Which operators carry a lower bound: 3 electrons in 4 orbitals of BeN at 2.95 Å

BeN, with its nuclei 2.95 Å apart along z. We keep 3 electrons in 4 localized ROHF/cc-pVDZ orbitals of the doublet, and freeze the other 8. Filled in the mean field: 1 = s(Be). Half filled: 2 = py(N). Empty: 3 = px(Be), 4 = pz(N).

Let a_p and b_p remove an up and a down electron from orbital p, and E_pq = a_p†a_q + b_p†b_q. Then H = Σ h_pq E_pq + ½ Σ (pq|rs) (E_pq E_rs − δ_qr E_ps) is defined by these rounded integrals, with h_pq = h_qp and (pq|rs) = (qp|rs) = (rs|pq). Any others are set to zero. That can drop small repulsion integrals, apart from their mean field, which we add to h. With that and the rounding, this H is only a model of the active space. Energies are in millihartree.
h11 = −849, h22 = −905, h33 = −685, h44 = −899, h14 = 41
(11|11) = 340, (11|22) = 187, (11|33) = 339, (11|44) = 200, (22|22) = 701, (22|33) = 168, (22|44) = 636, (33|33) = 365, (33|44) = 179, (44|44) = 715
(13|13) = 71, (14|14) = 17, (24|24) = 36, (34|34) = 3
(11|14) = 25, (22|14) = −69, (33|14) = 30, (44|14) = −78
(12|24) = −5, (13|34) = 14

E₀ is the lowest energy of this finite-basis H for 3 electrons with total spin 1/2. ⟨H⟩ is linear in the moments γ_pq = ⟨E_pq⟩ and Γ(pq|rs) = ⟨E_pq E_rs⟩ − δ_qr γ_ps, the spin-free one- and two-electron reduced density matrices (RDMs). As H is real, we can take the state to be real, with γ_pq = γ_qp and Γ(pq|rs) = Γ(rs|pq) = Γ(qp|sr). Minimizing ⟨H⟩ over all values of the moments that meet a chosen set of necessary conditions is a semidefinite program, and gives a lower bound (the variational 2-RDM method, or bootstrap).

Our operators are the excitations E_pq, the triplet excitations M_pq = √6 b_p†a_q, the singlet pairs S_pq = b_q a_p + b_p a_q, the triplet pairs T_pq = √6 a_q a_p, the hole pairs S† and T†, and c_p = √2 a_p and c†. The square roots only clear fractions. Averaging a state over all directions of its spin leaves γ and Γ unchanged, so we always do so, for trial states too. Then γ and Γ determine the averages of our operators' products, through ⟨a_p†a_q⟩ = γ_pq/2, ⟨a_p†b_r†b_s a_q⟩ = [2Γ(pq|rs) + Γ(ps|rq)]/6 and ⟨a_p†a_r†a_s a_q⟩ = [Γ(pq|rs) − Γ(ps|rq)]/6, and the same with a and b exchanged.

The N-representability conditions that we impose are:
- Sum rules, two for the number of electrons and one for the total spin: Σ γ_pp = 3, Σ_r Γ(pq|rr) = 2γ_pq and Σ Γ(pq|qp) = 0.
- The square O†O has ⟨O†O⟩ ≥ 0 for every real combination O of the operators in a chosen basis, so that their moment matrix ⟨A†B⟩ is positive semidefinite. It has a block for each type of operator, and the constant 1 counts as type E. Complete blocks give the P (S, T), Q (S†, T†) and G (E, M) conditions.

For a cubic operator O, the three-body terms cancel in the anticommutator {O†, O} = O†O + OO†, which we take as its square. So ⟨{O†, O}⟩ ≥ 0 is one more condition on the same moments (Erdahl). Cubic operators in the basis get blocks of their own, with entries ⟨{A†, B}⟩. The blocks Ec and Ma hold the products E_pq c_r (spin 1/2) and M_pq a_r (spin 3/2), and if complete they give the T2 condition. Sc and Ta hold S_pq c_r (spin 1/2) and T_pq a_r (spin 3/2), and give T1. Not all are independent, as S_pq c_r + S_qr c_p + S_rp c_q = 0.

This H is small enough to diagonalize, so we do that first. To make a trial state, we take the main kets of the exact lowest state, and optimize and round their amplitudes. This trial state, which we don't normalize, gives an upper bound. In its kets, pq creates the singlet pair a_p†b_q† + a_q†b_p†, pp creates a_p†b_p†, and a lone p creates a_p†.
ψ = 200|11 2⟩ − 43|33 2⟩ − 3|24 1⟩ − 3|44 2⟩
Its energy is U ≈ −1904.629, and its correlation energy, counted from its first ket, is 15.6. The orbitals hold 1.91, 1.00, 0.09 and 0.00 electrons. By the gap we mean U minus the lower bound, and by a gain or loss a rise or fall of the lower bound. We also use E₀ to judge our progress and decide when to stop.

With every linear and quadratic operator in the basis the gap is 1.251, and we keep those throughout. We start with all 116 cubic operators as well. The bound is then −1904.690, and the gap is 0.061. The question is which of our operators the bound needs, if we let the gap grow to a limit of about 0.86. Choices are made before rounding, and ties or very near ties are broken arbitrarily. Gains, losses and computed bounds follow from the rounded gaps, so a very small gain or loss shows as zero. Moments, matrix entries, weights and other diagnostics are each rounded from unrounded values, so they can disagree in the last digits, or show as zero when small. Numbers are computed in floating point unless they are called proved. Proved bounds are rounded outwards, and the windows between them come from the printed numbers, as do percentages. By the minimizer we mean the optimal moments, taken near their analytic centre if they aren't unique.

block | operators | gap without it | gap with no other cubic block
Ec | 64 | 0.120 | 0.236
Ma | 24 | 0.068 | 0.415
Sc | 24 | 0.144 | 0.144
Ta | 4 | 0.061 | 1.241

To make the search smaller, we first try removing each whole block, largest first, and do so unless the total loss would be too great. That removes blocks Ec, Ma and Ta, which leaves a gap of 0.144. We then try removing each operator in turn, and drop S11c2, S12c4, S13c4, S14c2, S22c1, S22c3, S23c1, S23c4, S24c1, S24c3, S33c2, S34c2 and S44c2, which add little. That leaves a gap of 0.144. From here we remove one operator at a time. Removing an operator is like adding an infinite ε to its diagonal entry in the moment matrix. As ε grows, the bound falls at the rate Z, the operator's diagonal entry in the certificate's Gram matrix. But Z shrinks as other operators take over, at first over the range r = −Z/(dZ/dε). So Zr is a rough guide to the loss. It is usually too low, and far too low if the others can't take over fully. One extra solve gives Z and r for every operator, from the interior-point solver's Hessian on the central path at a barrier weight of gap/200. The first time, we try every removal by solving again. After that we try the four with the least Zr, five at random, and those that lost least when last tried. We take the one that loses least, and the tables show it with a random sample of the others that we tried.

Next we remove S22c4, which leaves a gap of 0.145.

With 10 operators left, the gap is 0.145. We try 7 removals, and show 5.
operator | Z | r | Zr | loss
S12c3 | 0.64 | 0.0029 | 0.002 | 0.005
S33c1 | 30 | 0.022 | 0.66 | 0.131
S33c4 | 0.11 | 0.81 | 0.089 | 0.066
S34c1 | 0.64 | 0.0030 | 0.002 | 0.006
S44c1 | 0.21 | 0.24 | 0.050 | 0.089
We remove S12c3, which takes three electrons from s(Be), py(N) and px(Be).
The new minimizer has Γ(23|32) = −0.071 (−0.044 in ψ; coefficient 0 in ⟨H⟩) and Γ(12|21) = −0.927 (−0.955 in ψ; coefficient 0 in ⟨H⟩). For A = S13c2 and B = S12c3,
⟨{A†, A}⟩ = 4 − 2γ11 − 2γ22 − 2γ33 + Γ(11|22) + 2Γ(11|33) + 2Γ(13|31) + Γ(22|33) = 0.003
⟨{A†, B}⟩ = −2 + γ11 + γ22 + γ33 − Γ(11|22) − Γ(11|33) − Γ(12|21) − Γ(13|31) + Γ(23|32) = −0.056, ⟨{B†, B}⟩ = 4 − 2γ11 − 2γ22 − 2γ33 + 2Γ(11|22) + Γ(11|33) + 2Γ(12|21) + Γ(22|33) = 0.06
So O = A + 0.6B has ⟨{O†, O}⟩ = −0.043, against 0.0007 in ψ.

Next we remove S13c2, which leaves a gap of 0.150.

With 8 operators left, the gap is 0.150. We try 7 removals, and show 5.
operator | Z | r | Zr | loss
S11c4 | 2.3 | 0.043 | 0.10 | 0.065
S14c3 | 9.1 | 0.043 | 0.39 | 0.357
S33c4 | 0.11 | 0.90 | 0.10 | 0.066
S34c1 | 0.46 | 0.0030 | 0.001 | 0.004
S44c1 | 0.21 | 0.24 | 0.050 | 0.086
We remove S34c1, which takes three electrons from s(Be), px(Be) and pz(N).
The new minimizer has γ44 = 0.0043 (0.0009 in ψ) and Γ(34|43) = −0.004 (0.000 in ψ; coefficient 3 in ⟨H⟩, counting every term with this moment). For A = S34c1 and B = S14c3,
⟨{A†, A}⟩ = 4 − 2γ11 − 2γ33 − 2γ44 + Γ(11|33) + Γ(11|44) + 2Γ(33|44) + 2Γ(34|43) = 0.0005
⟨{A†, B}⟩ = −2 + γ11 + γ33 + γ44 − Γ(11|44) + Γ(13|31) − Γ(14|41) − Γ(33|44) − Γ(34|43) = −0.0032, ⟨{B†, B}⟩ = 4 − 2γ11 − 2γ33 − 2γ44 + Γ(11|33) + 2Γ(11|44) + 2Γ(14|41) + Γ(33|44) = 0.0083
So O = A + 0.4B has ⟨{O†, O}⟩ = −0.00073, against 0.00033 in ψ.

With 7 operators left, the gap is 0.154. We try 6 removals.
operator | Z | r | Zr | loss
S11c3 | 56 | 0.033 | 1.8 | 1.035
S11c4 | 2.4 | 0.058 | 0.14 | 0.072
S14c3 | 8.0 | 0.10 | 0.80 | 0.771
S33c4 | 0.11 | 1.1 | 0.12 | 0.073
S44c1 | 0.21 | 0.24 | 0.050 | 0.086
S44c3 | 0.019 | 7.5 | 0.14 | 0.282
We remove S11c4, which takes three electrons from s(Be) and pz(N).
The new minimizer has γ44 = 0.020 (0.001 in ψ). For A = S11c4 and B = S33c4,
⟨{A†, A}⟩ = 8 − 8γ11 − 4γ44 + 4Γ(11|11) + 4Γ(11|44) = 0.292
⟨{A†, B}⟩ = 4Γ(13|13) = −1.64, ⟨{B†, B}⟩ = 8 − 8γ33 − 4γ44 + 4Γ(33|33) + 4Γ(33|44) = 7.67
So O = A + 0.2B has ⟨{O†, O}⟩ = −0.057, against 0.0018 in ψ.

With 6 operators left, the gap is 0.226. We try 5 removals.
operator | Z | r | Zr | loss
S14c3 | 7.3 | 0.16 | 1.2 | 0.813
S33c1 | 16 | 0.0080 | 0.13 | 0.080
S33c4 | 0.00052 | 5.6 | 0.003 | 0.004
S44c1 | 0.36 | 0.22 | 0.079 | 0.079
S44c3 | 0.018 | 6.2 | 0.11 | 0.241
We remove S33c4, which takes three electrons from px(Be) and pz(N).
The new minimizer has γ33 = 0.092 (0.088 in ψ). For A = S33c1, B = S44c1 and C = S33c4,
⟨{A†, A}⟩ = 8 − 4γ11 − 8γ33 + 4Γ(11|33) + 4Γ(33|33) = 0.00455
⟨{A†, B}⟩ = 4Γ(34|34) = 0.0322, ⟨{B†, B}⟩ = 8 − 4γ11 − 8γ44 + 4Γ(11|44) + 4Γ(44|44) = 0.228
⟨{A†, C}⟩ = −4γ14 + 4Γ(14|33) = −0.048, ⟨{B†, C}⟩ = −4Γ(13|43) = 0.01, ⟨{C†, C}⟩ = 8 − 8γ33 − 4γ44 + 4Γ(33|33) + 4Γ(33|44) = 7.67
So O = A − 0.14B + 0.006C has ⟨{O†, O}⟩ = −0.00031, against 0.0030 in ψ.

With 5 operators left, the gap is 0.230. We try 5 removals.
operator | Z | r | Zr | loss
S11c3 | 44 | 0.050 | 2.2 | 0.977
S14c3 | 7.2 | 0.16 | 1.2 | 0.811
S33c1 | 15 | 0.0084 | 0.13 | 0.076
S44c1 | 0.35 | 0.22 | 0.077 | 0.075
S44c3 | 0.019 | 6.5 | 0.12 | 0.259
We remove S44c1, which takes three electrons from s(Be) and pz(N). That makes S44c3 matter more: its loss rises from 0.259 to 0.386.
The new minimizer has γ33 = 0.092 (0.088 in ψ) and Γ(34|34) = 0.012 (0.006 in ψ; coefficient 3 in ⟨H⟩). For A = S33c1 and B = S44c1,
⟨{A†, A}⟩ = 8 − 4γ11 − 8γ33 + 4Γ(11|33) + 4Γ(33|33) = 0
⟨{A†, B}⟩ = 4Γ(34|34) = 0.050, ⟨{B†, B}⟩ = 8 − 4γ11 − 8γ44 + 4Γ(11|44) + 4Γ(44|44) = 0.19
So O = A − 0.2B has ⟨{O†, O}⟩ = −0.012, against 0.0077 in ψ.

We stop at four operators, the fewest that we set out to keep. The cheapest further removal, of S33c1, would leave a gap of 0.306. We end with these 4 cubic operators, for which the bound is −1904.934 and the gap is 0.305:
Block Sc: S11c3, S14c3, S33c1, S44c3

Losses don't add. Two operators that can stand in for each other lose more together than the sum, and two that need each other lose less. We try all 6 pairs that share an orbital or a block:
A | B | without A | without B | without both
S11c3 | S14c3 | 0.946 | 0.781 | 0.946
S11c3 | S33c1 | 0.946 | 0.001 | 0.946
S11c3 | S44c3 | 0.946 | 0.386 | 0.946
S14c3 | S33c1 | 0.781 | 0.001 | 0.781
S14c3 | S44c3 | 0.781 | 0.386 | 0.946
S33c1 | S44c3 | 0.001 | 0.386 | 0.386

For comparison, a greedy search upwards from no cubic operators picks these, with the gap after each: S11c3, S14c3 and S44c3 → 0.306; M11a4 → 0.299.

The dual solution is a certificate: it writes ⟨H⟩ as the bound plus nonnegative terms, such as weighted squares. A term's slack is its value in ψ, so the slacks add up to the gap and show where the bound, or ψ, falls short. In a tight certificate, an operator's square can therefore have a large weight only if the operator nearly annihilates ψ. A certificate's split into squares isn't unique, so squares that we quote in different places can come from different splits.

The sum-of-squares certificate for the conditions that we chose, rounded to rational numbers and verified in exact arithmetic, proves E₀ ≥ −1904.935. These are some of its main squares:
weight | operator | slack
98 | S24 − 0.04 S12 | 0.031
93 | E33 + 0.99 E11 + 0.29 E14 − 1.99 + … | 0.096
83 | S33 + 0.21 S11 + 0.08 S14 + … | <0.0001
65 | S44 + 0.14 S22 − 0.12 S14 + 0.03 S11 | 0.045
0.26 | E34 + 0.62 E13 − 0.25 E43 + 0.13 E31 | 0.001
35 | S11c3 + 0.45 S14c3 + 0.03 S44c3 | 0.033
To see why S44 and S11 go together, note that S44|44 2⟩ = S11|11 2⟩. These kets have amplitudes −3 and 200 in ψ, so they cancel in S44 + 0.015 S11. Its square averages to 0 in ψ, against 0.00086 for S44 alone.
Note that E13|33 2⟩ = E31|11 2⟩. These kets have amplitudes −43 and 200 in ψ, so they cancel in E13 + 0.21 E31. Its square averages to 0.00007 in ψ, against 0.088 for E13 alone.
Note that (S11c3)†|44 2⟩ = (S44c3)†|11 2⟩. These kets have amplitudes −3 and 200 in ψ, so they cancel in the adjoint of S11c3 + 0.015 S44c3. Its square averages to 0 in ψ, against 0.0017 for S11c3 alone.

With the trial state, we have proved −1904.935 ≤ E₀ ≤ −1904.629, a window of 0.306, or 2.0% of ψ's correlation energy. Our earlier diagonalization gave E₀ ≈ −1904.637, so the lower bound is off by 0.298 and the upper by 0.008.